Blume–Capel model on the checkerboard lattice, with J₁, J₂ and D

The infinite checkerboard lattice consists of the integer points (x, y) with x + y odd, with metric R² = x² + y². Only symmetries that also keep the grid of points with x and y both even count. Each site has a spin S = 0 or ±1, and H = Σ J SᵢSⱼ + Σ D Sᵢ², counting each pair once, with couplings labelled by symmetry class.

class | R² | example | pairs per site
1 | 2 | (1,0) to (0,1) | 2
2 | 4 | (−1,0) to (1,0) | 1

Bound the ground-state energy per site, E₀, for (J₁, J₂, D) = (12, 13, 7), (10, 8, 13), (2, −1, 2) and (−5, 1, 2).

With spatial averages Q = ⟨S²⟩ and C = ⟨SᵢSⱼ⟩, the energy per site is E = 2J₁C₁ + J₂C₂ + DQ. An inequality that holds in every state of a small cluster can be averaged over all the cluster's symmetry images. That makes it a linear constraint on these moments in any configuration, periodic or not. Below, a, b, c, … are the values on a cluster's sites, in order, and brackets give the classes of their pairs. Each step adds a constraint that the last optimum violates, and minimizes E again. The steps were picked from a wider search, with the final certificate known.

For (12, 13, 7), E = 7Q + 24C₁ + 13C₂. Term by term, E ≥ −37 at the moments (Q, C₁, C₂) = (0, −1, −1).
On the pair a (1,0), b (0,1) [in class 1], a² + b² + 2ab ≥ 0 in all 3² states, so L₁ = Q + C₁ ≥ 0. It was −1 at the last optimum; now linear programming gives E ≥ −30 at (1, −1, −1).
On the right triangle a (−1,0), b (1,0), c (0,1) [ac, bc in class 1; ab in 2], ab + ac + bc ≥ −1 in all 3³ states, so L₂ = 1 + 2C₁ + C₂ ≥ 0. It was −2; now E ≥ −13 at (0, 0, −1).
On the sites of L₂, a² + b² + 2ab + ac + bc ≥ 0 in all 3³ states, so L₃ = Q + C₁ + C₂ ≥ 0. It was −1; now E ≥ −17/2 at (1/2, −1/2, 0).
On the sites of L₂, a² + b² + 2c² + 2ab + 3ac + 3bc ≥ 0 in all 3³ states, so L₄ = 2Q + 3C₁ + C₂ ≥ 0. It was −1/2; now E ≥ −23/3 at (2/3, −1/3, −1/3).
On the square a (0,−1), b (−1,0), c (1,0), d (0,1), add these lines, whose means follow the arrows:
  a² + b² + c² + d² → 4Q
  2(ab + ac + bd + cd) → 8C₁
  2(ad + bc) → 4C₂
Over 3⁴ states the least sum is 0, so L₅ = Q + 2C₁ + C₂ ≥ 0. It was −1/3; now E ≥ −6 at (1, 0, −1).
The certificate is E + 6 = 12L₅ + 5(1 − Q) + (1 + C₂), in which no term is negative. From above, a search of periodic cells suggests S = −1 where x − y ≡ 1 mod 4; otherwise S = +1 (4-site √2×√2 cell). Per cell SᵢSⱼ sums to 0 over 8 and −4 over 4 pairs, which matches the optimum, so E₀ = −6.
Relative to the ordering energy (a uniformly random configuration’s energy minus this one’s), 14/3 + 6 = 32/3, the gap went 291%, 225%, 66%, 23%, 16%, 0, and dropping one constraint reopens it to 16% (L₅). For general couplings the multipliers are J₁ on L₅, J₁ − D on (1 − Q) and J₂ − J₁ on (1 + C₂). Varying D alone, the proof holds for D ≤ 12.

For (10, 8, 13), E = 13Q + 20C₁ + 8C₂. With L₁ to L₅, E ≥ 0 at (0, 0, 0).
The certificate is E = 4L₁ + 8L₅ + Q. Take S = 0 everywhere. Per cell SᵢSⱼ sums to 0 over 4 and 0 over 2 pairs, which matches the optimum, so E₀ = 0.
Relative to the ordering energy, 26/3, dropping one constraint reopens the gap to 7.7% (L₅). Dropping just L₁ costs nothing. For general couplings the multipliers are 2J₁ − 2J₂ on L₁, J₂ on L₅ and J₂ + D − 2J₁ on Q. Varying J₂ alone, the proof holds for 7 ≤ J₂ ≤ 10. Below 7 the structure is beaten by S = −1 where x ≡ 0 mod 2; otherwise S = +1 (2-site cell), with moments (1, −1, 1).

For (2, −1, 2), E = 2Q + 4C₁ − C₂. With L₁ to L₅, E ≥ −3 at (1, −1, 1).
The certificate is E + 3 = 2L₁ + 2(1 + C₁) + (1 − C₂). Take S = −1 where x ≡ 0 mod 2; otherwise S = +1 (2-site cell). Per cell SᵢSⱼ sums to −4 over 4 and 2 over 2 pairs, which matches the optimum, so E₀ = −3.
As Q = 1 + L₁ − (1 + C₁), and Q ≤ 1 always, any configuration within ε of E₀ has 1 − (1/2)ε ≤ Q ≤ 1.

For (−5, 1, 2), E = 2Q − 10C₁ + C₂. With L₁ to L₅, E ≥ −11 at (0, 1, −1).
On the sites of L₁, the integer N = a−b has ⟨N⟩ = 0 and ⟨N²⟩ = 2Q − 2C₁, so N(N−1) ≥ 0 gives L₆ = Q − C₁ ≥ 0. It was −1; now E ≥ −9 at (1, 1, −1).
On the sites of L₂, (2c−a−b)(2c−a−b−1) ≥ 0 gives L₇ = 3Q − 4C₁ + C₂ ≥ 0. It was −2; now E ≥ −7 at (1, 1, 1).
The certificate is E + 7 = L₇ + (1 − Q) + 6(1 − C₁). Take S = −1 everywhere. Per cell SᵢSⱼ sums to 4 over 4 and 2 over 2 pairs, which matches the optimum, so E₀ = −7.
Relative to the ordering energy, 4/3 + 7 = 25/3, the gap went 48%, 24%, 0, and dropping one constraint reopens it to 24% (L₇). As C₂ = 1 + L₇ + 3(1 − Q) − 4(1 − C₁), and C₂ ≤ 1 always, any configuration within ε of E₀ has 1 − (2/3)ε ≤ C₂ ≤ 1.

The searches whose results were kept took 0.2 s.